He⁺ in a spherical cavity with a screening cloud: local-energy bounds

In atomic units, H = −½∇² − 2/r + 2 − (8/27)r² acts in the 3D continuum region r < 1.5, with ψ = 0 at r = 1.5. The terms after the first two are the potential of a uniform cloud of charge −2 that fills the ball. Bound E, the lowest level with ℓ = 3, from both sides. Levels are counted within that sector.

Bounds, including intermediate ones, are rounded outwards (lower ones down, upper ones up). Gaps and shortfalls come from the printed numbers.

The terms 2 − (8/27)r² are at least 4/3. Removing the wall at r = 1.5 lowers every level, to the Coulomb level n = 3 + 1 = 4, so E ≥ −2²/(2·4²) + 4/3 ≥ 1.208. A share 0.11 of the kinetic energy holds −2/r above its level n = 4, −0.125/0.11. The other 0.89 sees the empty cavity, whose lowest level exceeds 10.85, so E ≥ 0.89·10.85 − 0.125/0.11 + 4/3 ≥ 9.853. The tangent 2/r ≤ (27/32)/r² + 32/27 turns the empty cavity's Bessel order 7/2 into 13/4. That function's first positive zero exceeds 6.685, so E ≥ 6.685²/4.5 − 32/27 + 4/3 ≥ 10.07.

Put r = 1.5x and write the radial function as r³ f(x). On 0 < x < 1,
  Hf = [−2x f″ − 16f′ − (12 − 18x + 6x³)f]/(9x).
The boundary condition is f(1) = 0. If f > 0 inside, E lies between the extremes of the local energy e = Hf/f (Barta). For e to stay finite, f needs f′(0) = −(3/4)f(0) (the cusp) and f″(1) = −8f′(1).

For f = a₀ + a₁x + a₂x² + a₃x³ that means 3a₀ + 4a₁ = 0, a₀ + a₁ + a₂ + a₃ = 0 and 4a₁ + 9a₂ + 15a₃ = 0, so f = 8 − 6x − 9x² + 7x³ = (1 − x)(8 + 2x − 7x²). Then e = (180 + 40x − 58x² − 4x³ + 14x⁴)/(24 + 6x − 21x²), which is least near x = 0.03 and greatest at x = 1, so 7.4 ≤ E ≤ 172/9.

Degree 4 allows:
  f = (1 − x)(4 + x − 7x² + 3x³) = 4 − 3x − 8x² + 10x³ − 3x⁴,
  f′ = −3 − 16x + 30x² − 12x³,
  f″ = −16 + 60x − 36x²,
  9x·Hf = 396x − 558x² − 24x³ + 234x⁴ − 6x⁵ − 60x⁶ + 18x⁷,
  e = (132 − 54x − 62x² + 16x³ + 14x⁴ − 6x⁵)/(12 + 3x − 21x² + 9x³).
Expand both polynomials in x^j(1 − x)^(5 − j):
j | numerator | denominator | ratio
0 | 132 | 12 | 11.00
1 | 606 | 63 | 9.62
2 | 1042 | 111 | 9.39
3 | 826 | 84 | 9.83
4 | 304 | 27 | 11.26
5 | 40 | 3 | 13.33
The denominators are positive, so f has no other zero and e is a weighted mean of the ratios. Rows 2 and 5, rounded outwards, prove 9.38 ≤ E ≤ 13.34.

Degree 8 does better:
  f = (1 − x)(304 + 76x − 494x² − 88x³ + 323x⁴ + 70x⁵ − 178x⁶ + 50x⁷) = 304 − 228x − 570x² + 406x³ + 411x⁴ − 253x⁵ − 248x⁶ + 228x⁷ − 50x⁸,
  f′ = −228 − 1140x + 1218x² + 1644x³ − 1265x⁴ − 1488x⁵ + 1596x⁶ − 400x⁷,
  f″ = −1140 + 2436x + 4932x² − 5060x³ − 7440x⁴ + 9576x⁵ − 2800x⁶,
  9x·Hf = 28728x − 21624x² − 53124x³ + 34104x⁴ + 52542x⁵ − 48702x⁶ + 2334x⁷ + 6222x⁸ + 588x⁹ − 1368x¹⁰ + 300x¹¹,
  e = (9576 + 2368x − 15340x² − 3972x³ + 13542x⁴ − 2692x⁵ − 1914x⁶ + 160x⁷ + 356x⁸ − 100x⁹)/(912 + 228x − 1482x² − 264x³ + 969x⁴ + 210x⁵ − 534x⁶ + 150x⁷).
Expand both polynomials in x^j(1 − x)^(9 − j):
j | numerator | denominator | ratio
0 | 9576 | 912 | 10.5000
1 | 88552 | 8436 | 10.4969
2 | 348340 | 33174 | 10.5004
3 | 759336 | 72354 | 10.4947
4 | 1006754 | 95943 | 10.4933
5 | 840874 | 80097 | 10.4982
6 | 443390 | 42222 | 10.5014
7 | 143006 | 13632 | 10.4905
8 | 25792 | 2457 | 10.4974
9 | 1984 | 189 | 10.4974
Rows 7 and 6, rounded outwards, prove 10.4904 ≤ E ≤ 10.5014. Subdivision sharpens that to 10.4958 ≤ E ≤ 10.5000, with e least near x = 0.86.

The next level in the sector is Δ ≈ 12.9 higher. Polynomials fitted to flatten e about a numerical solution's energy, checked exactly, give:
degree | lower | upper | gap/Δ | seconds
5 | 10.05 | 10.89 | 0.065 | 0.008
7 | 10.480 | 10.511 | 0.0024 | 0.01
9 | 10.49620 | 10.49668 | 3.7e-5 | 0.01
11 | 10.4964446 | 10.4964489 | 3.3e-7 | 0.02

At E ≈ 10.496 the eigenfunction's series begins 1 − 0.75x − 1.87x² + 1.33x³ + 1.38x⁴ − 0.948x⁵, and f/304 begins 1 − 0.75x − 1.88x² + 1.34x³ + 1.35x⁴ − 0.832x⁵. The printed f of degree 8 has ⟨r⟩ ≈ 1.020, against 1.020 for the eigenfunction (both uncertified). Its bounds are 3.3e-4 Δ apart, while its mean energy agrees with E to 1e-8 Δ. The comparison bounds fall short of the best upper bound by 0.72 Δ (free atom), 0.050 Δ (shared kinetic energy) and 0.033 Δ (inverse-square tangent).

The sector's lowest level of H + gr² is concave in g, with slope ⟨r²⟩. Local-energy bounds put it above 10.60404 at g = 0.1, above 10.38862 at g = −0.1 and below 10.49645 at g = 0. The two chords give 1.0759 ≤ ⟨r²⟩ ≤ 1.0783.